Temple's bound for H₁₂¹¹⁺ as an icosahedron

Nuclei 1–12 (charge 1) are 1 from the origin along the cyclic shifts of (0,±2,±(√5+1)). They are held fixed. An electron in ℝ³, at distances r₁, …, r₁₂ from them, has H = −½Δ − 1/r₁ − … − 1/r₁₂ in atomic units. We enclose its ground energy E from a trial function's mean ⟨H⟩ and variance σ².

Bounds are rounded outwards (lower ones down, upper ones up), and gaps come from the printed numbers. Each basis's ⟨H⟩ and Eckart's numerator are rounded up, and ρ and Eckart's denominator down.

The point group Ih makes all 12 sites equivalent. The distances, which the sums use unrounded, are
site | to 1–12 | others' charge/distance, summed | ⟨H⟩ in its 1s orbital
1 | 1.05 (×5), 1.70 (×5), 2 | 8.19 | −7.21

The ground state has no node, so the group leaves it unchanged, and all trial functions below are invariant too. If ρ is at most the next level of that symmetry, then ⟨(H−E)(H−ρ)⟩ ≥ 0, so E ≥ ⟨H⟩ − σ²/(ρ − ⟨H⟩) once ⟨H⟩ < ρ. Birman–Schwinger with N Sturmian shells on each of the 12 sites and a bounded tail certifies these floors under the first three such levels:
N | lowest | second | third | time
2 | −12.1 | −9.45 | −8.97 | 20 ms
4 | −10.1 | −6.06 | −4.23 | 10 ms
6 | −10.1 | −5.93 | −3.77 | 10 ms
8 | −10.1 | −5.92 | −3.74 | 20 ms
12 | −10.1 | −5.92 | −3.73 | 40 ms
20 | −10.02 | −5.916 | −3.728 | 0.8 s
So take ρ = −5.92.

As a first trial function u, add up
10e^(−1.5rᵢ²) + 4e^(−10rᵢ²) for i = 1–12.
With T = −½Δ and V = T − H, normalized u has ⟨T⟩ = 1.05, ⟨V⟩ = 10.70, ‖Tu‖² = 2.87, 2⟨Tu,Vu⟩ = 26.73 and ⟨V²⟩ = 119.33. So ⟨H⟩ is in [−9.66, −9.65] and σ² = ‖Hu‖² − ⟨H⟩² ≈ 2.87 − 26.73 + 119.33 − 93.16, from unrounded integrals, is at most 2.31, which gives E ≥ −9.66 − 2.31/3.73 ≥ −10.3.

Now give each site Gaussians with exponents 0.08×2.5ʲ, j = 0–31 for s, 1–10 for p, 1–6 for d and 2–4 for f, and keep their combinations of that symmetry; the interval integrals take 16 s. Temple uses the Ritz vector, and Lehmann's bound is Temple's maximized over the basis, which grows in j or in angular momentum, whichever gives the smaller σ². The split is the percentage of σ² within 0.06 of a site, from 0.06 to 0.6, and beyond 0.6 (uncertified).
basis | size | ⟨H⟩ | σ² ≤ | split | Temple | Lehmann | its gap/(−E)
s, j≤3 | 4 | −9.682 | 3.24 | 20/46/34 | −10.55 | −10.41 | 7.3%
sp, j≤3 | 7 | −9.965 | 1.52 | 37/54/9 | −10.35 | −10.33 | 3.6%
sp, j≤6 | 13 | −10.002 | 0.644 | 74/15/11 | −10.16 | −10.16 | 1.6%
sp, j≤10 | 21 | −10.0034 | 0.205 | 50/16/34 | −10.054 | −10.039 | 0.36%
spd, j≤10 | 27 | −10.0110 | 0.0983 | 99/1/<1 | −10.036 | −10.031 | 0.20%
spd, j≤15 | 32 | −10.01100 | 0.0105 | 96/2/2 | −10.0136 | −10.0135 | 0.025%
spd, j≤20 | 37 | −10.011009 | 0.00157 | 73/13/14 | −10.01140 | −10.01132 | 0.0031%
spd, j≤25 | 42 | −10.0110093 | 0.000634 | 32/32/36 | −10.011165 | −10.011090 | 0.00081%
spdf, j≤25 | 45 | −10.0110194 | 0.000144 | 79/13/8 | −10.011055 | −10.011052 | 0.00033%
spdf, j≤31 | 51 | −10.01101946 | 4.88×10⁻⁵ | 38/38/24 | −10.0110314 | −10.0110286 | 9.1×10⁻⁵%
In the last row Temple's bound is 4.88×10⁻⁵/4.09 ≈ 1.2×10⁻⁵ under ⟨H⟩, and beats the Sturmian floor −10.02.

Raising the top exponent from 763 to 74506 divides σ² by 9.4 and lifts Temple's bound by 0.022, while the unrounded ⟨H⟩ moves by 5×10⁻⁶.

Leaving out some of the 51 functions moves the two unrounded bounds as follows:
left out | ⟨H⟩ rises by | Lehmann falls by
j>10 | 4.8×10⁻⁶ | 0.017
exponents up to 0.2 | 9.5×10⁻⁷ | 3.4×10⁻⁶
p | 0.0025 | 0.0040
d | 0.0023 | 0.00047
f | 1.0×10⁻⁵ | 3.7×10⁻⁵

With ρ = −9.45 from N = 2, Temple's last gap would be 8.7×10⁻⁵ in place of 1.2×10⁻⁵. Ignoring symmetry, ρ couldn't exceed the first excited level, about −8.15 (uncertified), which would widen the gap at least 2.1-fold. Lehmann's method with two levels under ρ = −3.73 gives E ≥ −10.0110253. Its floor for the second level of this symmetry, with the second Ritz value, puts that level in [−5.91528, −5.91507], which is [4.09573, 4.09596] above E. By Eckart's inequality, at most (⟨H⟩ − E)/(ρ − E) ≤ 5.9×10⁻⁶/4.09 ≤ 1.5×10⁻⁶ of the last Ritz vector's squared norm lies outside the true state. Altogether −10.0110253 ≤ E ≤ −10.01101946.